The 5dσ level of BeLi⁶⁺ at R = 5 bohr

An electron in ℝ³ has H = −½Δ − 4/r_A − 3/r_B in atomic units, with A and B fixed 5 apart. In ξ = (r_A+r_B)/5 and η = (r_B−r_A)/5, 5dσ has axial angular momentum m = 0, 2 nodes in ξ and 2 nodes in η. We enclose the 5dσ eigenvalue E.

Bounds are rounded outwards (lower ones down, upper ones up). Gaps and percentages come from the printed numbers, unless stated otherwise.

At R = 0 the level is the 5d state of charge 7, at −49/50. 3sσ, 4pσ and 5dσ never cross, so at large R they end at −8/9 (n = 3 on A), −1/2 (n = 3 on B) and −1/2 (n = 4 on A) (in a tie B's state is lower, as it feels the larger neighbour), 5dσ with parabolic numbers n₁ = 2, n₂ = 1.

With E = −(2/25)p², 2r_Ar_B(H−E) splits into
X = −∂(ξ²−1)∂ + p²(ξ²−1) − 35ξ on ξ > 1 and Y = −∂(1−η²)∂ + p²(1−η²) − 5η on |η| < 1.
Let α be X's third eigenvalue, and β Y's third. Both grow with p, and they cancel at the p of 5dσ. So any p and λ with α ≥ λ ≥ −β prove E ≥ −(2/25)p², and the reverse inequalities prove the reverse.

For a lower bound take p = 3.47 and λ = −12, and put ν = 35/2p = 1750/347 and x = 6.94(ξ−1). Expand in Laguerre functions, f = e^(−x/2) Σ cₖLₖ(x). X is the diagonal 13.88(k+1/2) − ν(ν−1) − 35, plus D†D with D = x d/dx + x/2 − 1403/347. D†D is a sum of squares that link neighbouring k. Dropping the squares that reach k ≥ 4 can only lower X + 12. It leaves a diagonal tail ≥ 19.0 and this form, exact in the proof and rounded here:
−36.45c₀² − 22.57c₁² − 8.691c₂² + 5.189c₃² + (4.043c₀ + c₁)² + (3.043c₁ + 2c₂)² + (2.043c₂ + 3c₃)².
Gaussian elimination, here and below on the exact form, gives the pivots −20.1 (c₀), −11.5 (c₁), 2.71 (c₂), 0.305 (c₃). Each negative one counts an eigenvalue under λ, and with 2 negative pivots, α ≥ −12.

On series Σ (2l+1)uₗPₗ(η) of Legendre polynomials, Y − 12 has the form Σ [(2l+1)(l²+l−17)uₗ² + 5(l+1)(uₗ−uₗ₊₁)² + 12.0409(l+1)(l+2)(uₗ−uₗ₊₂)²/(2l+3)]. Dropping the squares that reach l ≥ 6 leaves a tail ≥ 25 and this symmetric 6×6 band matrix:
l | diagonal | to l+1 | to l+2 | pivot
0 | −3.973 | −5 | −8.027 | −3.97
1 | −15.55 | −10 | −14.45 | −9.26
2 | −1.331 | −15 | −20.64 | 14.9
3 | 41.21 | −20 | −26.76 | 48.3
4 | 92.64 | −25 | – | 29.2
5 | 194.8 | – | – | 102
With 2 negative pivots, β ≥ 12 and E ≥ −(2/25)(3.47)² ≥ −0.964.

For an upper bound keep every square, but set the coefficients with k ≥ 4 or l ≥ 6 to zero, which can only raise α and β. At p = 3.42, λ = −12.5 and ν = 875/171, X + 12.5 gives
−36.73c₀² − 23.05c₁² − 9.366c₂² + 4.314c₃² + (4.117c₀ + c₁)² + (3.117c₁ + 2c₂)² + (2.117c₂ + 3c₃)² + (1.117c₃)²,
with pivots −19.8 (c₀), −11.5 (c₁), 2.50 (c₂), −1.56 (c₃), so α < −12.5. Y − 12.5 gives Σ [(2l+1)(l²+l−17.5)uₗ² + 5(l+1)(uₗ−uₗ₊₁)² + 11.6964(l+1)(l+2)(uₗ−uₗ₊₂)²/(2l+3)]:
l | diagonal | to l+1 | to l+2 | pivot
0 | −4.702 | −5 | −7.798 | −4.70
1 | −17.46 | −10 | −14.04 | −12.1
2 | −4.651 | −15 | −20.05 | 8.52
3 | 36.53 | −20 | −25.99 | 32.8
4 | 119.5 | −25 | – | −5.91
5 | 256.3 | – | – | 953
With 3 negative pivots, β < 12.5 and E < −0.935.

Keeping N Laguerre and L Legendre terms, and tuning p, gives these bounds on E. The spreads are the distances between the two bounds on α, and on β, at the true p.
N | L | α spread | β spread | lower | upper | gap/(−E) | time
0 | 0 | – | – | −1.64 | none | – | 7 ms
4 | 4 | 0.2 | 3 | −1.005 | −0.922 | 8.8% | 8 ms
4 | 6 | 0.2 | 0.3 | −0.957 | −0.943 | 1.5% | 9 ms
5 | 8 | 2×10⁻⁵ | 0.003 | −0.946234 | −0.946158 | 0.0080% | 70 ms
5 | 10 | 2×10⁻⁵ | 8×10⁻⁶ | −0.94616271 | −0.94616211 | 6.3×10⁻⁵% | 8 ms
6 | 12 | 1×10⁻⁷ | 8×10⁻⁹ | −0.9461622928 | −0.9461622900 | 3.0×10⁻⁷% | 8 ms
The first row, with no squares, solves 10p + 17.5/p − 306.25/p² = 34. With long cuts but one whole group of squares omitted, the bound is −1.15 without p²(1−η²) (22% too low), −1.15 without D†D (22% too low) and −1.06 without 5(1−η) (12% too low).

Uncertified, the eigenfunctions of X and Y for 5dσ have ⟨ξ⟩ = 1.752, ⟨ξ²⟩ = 3.518, ⟨η⟩ = 0.240 and ⟨η²⟩ = 0.388. So ⟨1/r_A⟩ = (2/5)(1.752 + 0.240)/(3.518 − 0.388) = 0.255, ⟨1/r_B⟩ = (2/5)(1.752 − 0.240)/(3.518 − 0.388) = 0.193. Their unrounded values give ⟨−½Δ⟩ = 0.652 and, by the virial theorem, dE/dR = 0.059.

Changing B's charge at R = 5, cuts that reach a gap of 0.01% before rounding give:
Z_B | p | N | L | E
0 | 2.0 | 5 | 9 | [−0.32003, −0.31999]
0.75 | 2.3 | 5 | 9 | [−0.43073, −0.43070]
1.5 | 2.7 | 5 | 9 | [−0.56900, −0.56899]
2.25 | 3.1 | 5 | 8 | [−0.75738, −0.75733]
3 | 3.4 | 5 | 8 | [−0.94624, −0.94615]
3.75 | 3.7 | 5 | 8 | [−1.0935, −1.0933]